The one-dimensional soft-Coulomb model of [Li–H–He]²⁺

Four electrons on a continuous line repel by w(r) = 1/√(r² + 1), in atomic units. Fixed nuclei of charges 3, 1 and 2 at x = −3.5, 0.5 and 3.5 attract each with v(x) = −3/√((x + 3.5)² + 1) − 1/√((x − 0.5)² + 1) − 2/√((x − 3.5)² + 1). E is the lowest singlet. Nuclear repulsion is not included.

Bounds, including those on v, orbital energies and Onsager's cost, are rounded outwards (lower ones down, upper ones up). Gaps and the percentage recovered come from the printed numbers.

Cutting the line at ±11 with Neumann conditions can only lower E, and v ≥ −0.621 outside. With one, two, three or four electrons out there, their repulsion dropped and the rest bounded as below, the energy is at least −6.971 − 0.621 = −7.592, −5.021 − 2 × 0.621 = −6.263, −2.878 − 3 × 0.621 = −4.741 or −4 × 0.621 = −2.484. So a lower bound for |x| < 11 holds on the whole line, up to −7.592.

At the nuclei, v(−3.5) = −3 − 1/√17 − 2/√50 = −3.525, v(0.5) = −3/√17 − 1 − 2/√10 = −2.360 and v(3.5) = −3/√50 − 1/√10 − 2 = −2.740. Inside the cuts, orbitals 1 to 6 have energies of at least −2.878, −2.308, −2.081, −1.859, −1.514, −1.253. Dropping w gives E ≥ −2 × 2.878 − 2 × 2.308 = −10.372.

Onsager: w is positive definite, so the four electrons with countercharges 1.6, 0.7 and 1.2 at −3.5, 0.5 and 3.5 have energy ≥ 0, self-terms included. In place of their repulsion, v becomes −1.4/√((x + 3.5)² + 1) − 0.3/√((x − 0.5)² + 1) − 0.8/√((x − 3.5)² + 1), at a cost of ½(4 + 1.6² + 0.7² + 1.2²)w(0) + 0.84w(3) + 1.12w(4) + 1.92w(7) ≤ 5.054. The new levels inside the cuts give E ≥ −2 × 1.184 − 2 × 0.861 − 5.054 = −9.144, recovering 59% of w's effect (about 2.08).

A preliminary trial state gives E ≤ −8.28. Bazley's inequality w ≥ P[P(w + c)⁻¹P]⁻¹P − c holds for any projection P and shift c > 0. If P keeps the orbital products with energy under the cutoff −8.28 + 6c, all others stay at or above −8.28, and a finite matrix gives the bound. Projected singly, the pairs in the orbitals (1,1,2,2), even or odd under exchange, would trade means for harmonic means:
pair | number | ⟨w⟩ | 1/⟨1/(w + 0.02)⟩ − 0.02
(1,1) even | 1 | 0.786 | 0.731
(1,2) odd | 3 | 0.176 − 0.001 ≈ 0.175 | 0.163
(1,2) even | 1 | 0.176 + 0.001 ≈ 0.177 | 0.164
(2,2) even | 1 | 0.662 | 0.552
First order is about −10.372 + 0.786 + 3 × 0.175 + 0.177 + 0.662 ≈ −8.222. The cutoff −8.16 keeps 64 singlets and gives −8.309. The best trial state's main configurations in the first eight orbitals have these uncertified weights.
orbitals | energy | in that matrix's lowest state | in the best trial state
(1,1,2,2) | −2 × 2.878 − 2 × 2.308 = −10.372 | 0.9381 | 0.9299
(1,1,3,4) | −2 × 2.878 − 2.081 − 1.859 = −9.696 | 0.0121 | 0.0130
(1,1,3,3) | −2 × 2.878 − 2 × 2.081 = −9.918 | 0.0113 | 0.0121
(1,1,2,6) | −2 × 2.878 − 2.308 − 1.253 = −9.317 | 0.0093 | 0.0100
(1,1,2,5) | −2 × 2.878 − 2.308 − 1.514 = −9.578 | 0.0070 | 0.0068
(1,1,4,4) | −2 × 2.878 − 2 × 1.859 = −9.474 | 0.0042 | 0.0045
(1,2,2,5) | −2.878 − 2 × 2.308 − 1.514 = −9.008 | 0.0028 | 0.0036
all others | – | 0.0152 | 0.0201

Rayleigh–Ritz with walls at ±11 gives upper bounds, and gaps are relative to w's effect, 2.08.
c | cutoff | Neumann states | lower | upper | gap | time
0.02 | −8.16 | 64 | −8.309 | −8.283 | 1.3% | 50 ms
0.15 | −7.38 | 172 | −8.298 | −8.286 | 0.58% | 80 ms
0.3 | −6.48 | 434 | −8.2925 | −8.2877 | 0.23% | 0.16 s
0.5 | −5.28 | 1166 | −8.2902 | −8.2882 | 0.096% | 0.70 s
At the fixed cutoff −6.48, c = 0.015 gives −8.2953, c = 0.15 gives −8.2936, c = 0.3 gives −8.2925 and c = 0.33 gives only the omitted states' −6.48 − 6 × 0.33 = −8.46. Altogether −8.2902 ≤ E ≤ −8.2882.

Moving the three nuclei gives:
spacings | nuclear repulsion | that plus E
3, 2 | 2w(2) + 3w(3) + 6w(5) = 3.0198 | [−6.0979, −6.0935]
3.5, 2.5 | 2w(2.5) + 3w(3.5) + 6w(6) = 2.5533 | [−6.1006, −6.0960]
4, 3 | 2w(3) + 3w(4) + 6w(7) = 2.20859 | [−6.0817, −6.0796]
4.5, 3.5 | 2w(3.5) + 3w(4.5) + 6w(8) = 1.9444 | [−6.0644, −6.0594]
5.5, 4.5 | 2w(4.5) + 3w(5.5) + 6w(10) = 1.5675 | [−6.0350, −6.0293]